Order of two Bloch levels at X in a tetragonal lattice with space group P4₂/mcm

A particle in the infinite continuum has H = −∇² + V, with

V = 0.3 C₁ − 0.2 C₂ − 0.5 C₃
C₁ = cos 2z
C₂ = cos x cos 2z + cos y cos 2z
C₃ = sin x sin y cos z

The coordinates are the phases bᵢ·r of the cell's reciprocal basis, so ∇² = ∂x² + ∂y² + 0.25∂z², with energies in units of ħ²b₁²/2m. Reciprocal vectors G = (h, j, l) have integer entries, and |G|² = h² + j² + 0.25l².

At Bloch vector k = (1/2, 0, 0), sector A is even under (x, y, z) → (−x, y, z + π), (x, −y, z + π) and (x, −y, −z + π). Sector B is even under (x, −y, z + π) and (x, y, −z), and odd under (−x, y, z + π). Bound their lowest levels, E_A and E_B, and Δ = E_B − E_A.

Bounds are rounded outwards (lower ones down, upper ones up), and each term in a sum's upper bound is rounded up. Percentages and bounds on Δ come from the printed numbers.

Term by term V ≥ −(0.3×1 + 0.2×2 + 0.5×1) = −1.2, and subdividing the cell proves V ≥ v = −0.701.

Sector A has symmetrized waves of kinetic energy 0.25, 1.25, 1.25, …, of which six are needed.

function | kinetic energy t | mean square
f₁ = cos(x/2) | 0.25 | 1/2
f₂ = cos(x/2) cos 2z | 1.25 | 1/4
f₃ = sin(x/2) sin y cos z | 1.5 | 1/8
f₄ = cos(x/2) cos y cos 2z | 2.25 | 1/8
f₅ = cos(3x/2) cos 2z | 3.25 | 1/4
f₆ = sin(3x/2) sin y cos z | 3.5 | 1/8

C₁f₁ = f₂
C₂f₁ = (1/2) f₂ + f₄ + (1/2) f₅
C₃f₁ = (1/2) f₃ + (1/2) f₆
Vf₁ = 0.2 f₂ − 0.25 f₃ − 0.2 f₄ − 0.1 f₅ − 0.25 f₆

So f₁ has energy θ = 0.25, and squared couplings (after normalization) w₂ = 0.2²/2 = 0.02, w₃ = 0.25²/4 = 0.015625, w₄ = 0.2²/4 = 0.01, w₅ = 0.1²/2 = 0.005 and w₆ = 0.25²/4 = 0.015625. Orthogonal to f₁, H ≥ t + v ≥ 1.25 − 0.701 = 0.549. By the Schur complement, any E below 0.549 with Σ w/(t + v − E) ≤ θ − E is a lower bound. At E = 0.158 the sum is 0.02/0.391 + 0.015625/0.641 + 0.01/1.391 + 0.005/2.391 + 0.015625/2.641 ≤ 0.0512 + 0.0244 + 0.0072 + 0.0021 + 0.0060 = 0.0909, and θ − E = 0.092, so E_A ≥ 0.158. Temple's inequality, with variance Σw = 0.06625 and the second level at least 0.549, gives 0.25 − 0.06625/0.299 ≥ 0.028. V averages 0 in f₂, so f₁ + u f₂ has energy (0.25 + 0.2 u + 0.625 u²)/(1 + 0.5 u²), and u = −0.2 gives E_A ≤ 0.231.

Sector B starts at t = 0.25, 1.25, 1.25, …, of which six are needed.

function | t | mean square
g₁ = sin(x/2) | 0.25 | 1/2
g₂ = sin(x/2) cos 2z | 1.25 | 1/4
g₃ = cos(x/2) sin y cos z | 1.5 | 1/8
g₄ = sin(x/2) cos y cos 2z | 2.25 | 1/8
g₅ = sin(3x/2) cos 2z | 3.25 | 1/4
g₆ = cos(3x/2) sin y cos z | 3.5 | 1/8

C₁g₁ = g₂
C₂g₁ = −(1/2) g₂ + g₄ + (1/2) g₅
C₃g₁ = (1/2) g₃ − (1/2) g₆
Vg₁ = 0.4 g₂ − 0.25 g₃ − 0.2 g₄ − 0.1 g₅ + 0.25 g₆

Here θ = 0.25, and w₂ = 0.4²/2 = 0.08, w₃ = 0.25²/4 = 0.015625, w₄ = 0.2²/4 = 0.01, w₅ = 0.1²/2 = 0.005 and w₆ = 0.25²/4 = 0.015625. E must stay below 1.25 − 0.701 = 0.549. At E = 0.05 the sum is 0.08/0.499 + 0.015625/0.749 + 0.01/1.499 + 0.005/2.499 + 0.015625/2.749 ≤ 0.161 + 0.021 + 0.007 + 0.003 + 0.006 = 0.198, and θ − E = 0.2, so E_B ≥ 0.05. Temple's inequality, with variance Σw = 0.12625, gives 0.25 − 0.12625/0.299 ≥ −0.18. V averages 0 in g₂, so g₁ + u g₂ has energy (0.25 + 0.4 u + 0.625 u²)/(1 + 0.5 u²), and u = −0.37 gives E_B ≤ 0.18.

So far −0.181 ≤ Δ ≤ 0.022, which leaves the order open. Now let P project on a sector's n functions of least kinetic energy, listed above or not. Ritz's upper bound ignores the rest. Schur's lower bound keeps the couplings to them, but lowers V to −0.701 among them. Aronszajn's lowers W = V + 0.701 ≥ 0 to WP(PWP)⁻¹PW, and also bounds the second level, which Temple's inequality needs.

sector | n | Ritz (upper) | Schur | Aronszajn | Temple | (upper − best lower)/splitting | time
A | 1 | 0.250 | 0.159 | 0.168 | 0.028 | 153% | 4 ms
A | 3 | 0.231 | 0.194 | 0.196 | 0.161 | 65% | 4 ms
A | 8 | 0.2152 | 0.2093 | 0.2094 | 0.1986 | 11% | 5 ms
A | 20 | 0.210807 | 0.210780 | 0.210780 | 0.210621 | 0.050% | 6 ms
A | 47 | 0.21078321 | 0.21078316 | 0.21078316 | 0.21078256 | 9.3×10⁻⁵% | 10 ms
B | 1 | 0.25 | 0.05 | 0.08 | −0.18 | 316% | 5 ms
B | 3 | 0.175 | 0.144 | 0.147 | 0.113 | 52% | 4 ms
B | 8 | 0.1610 | 0.1560 | 0.1560 | 0.1456 | 9.3% | 5 ms
B | 20 | 0.157077 | 0.157052 | 0.157052 | 0.156903 | 0.047% | 6 ms
B | 47 | 0.15705443 | 0.15705428 | 0.15705428 | 0.15705266 | 0.00028% | 10 ms

Hence −0.05372893 ≤ Δ ≤ −0.05372873, and B is lower. Among all the levels at this k (uncertified), E_A is band 2 and E_B is band 1.

First-order perturbation theory gives Δ = 0, missing the splitting. Second order gives 0.25 − 0.02/1 − 0.015625/1.25 − 0.01/2 − 0.005/3 − 0.015625/3.25 ≈ 0.2060 for A, which is provably too low, by about 8.9% of |Δ|. For B it gives 0.25 − 0.08/1 − 0.015625/1.25 − 0.01/2 − 0.005/3 − 0.015625/3.25 ≈ 0.1460, which is provably too low, by about 21% of |Δ|.

Against E_B ≈ 0.15705, at n = 8 the Ritz value, 0.16099, is 0.00394 too high and the Schur bound, 0.15601, is 0.00104 too low. The omitted part of the state has mean kinetic energy 3.8 and mean potential 0.05 (uncertified), where the bound assumes −0.701. Giving every omitted function the least of their kinetic energies, 3.5, makes the Schur bound 0.15544, which multiplies its error by 1.5. Using the floor −1.2 instead makes the Schur bound 0.15495, which multiplies its error by 2.0.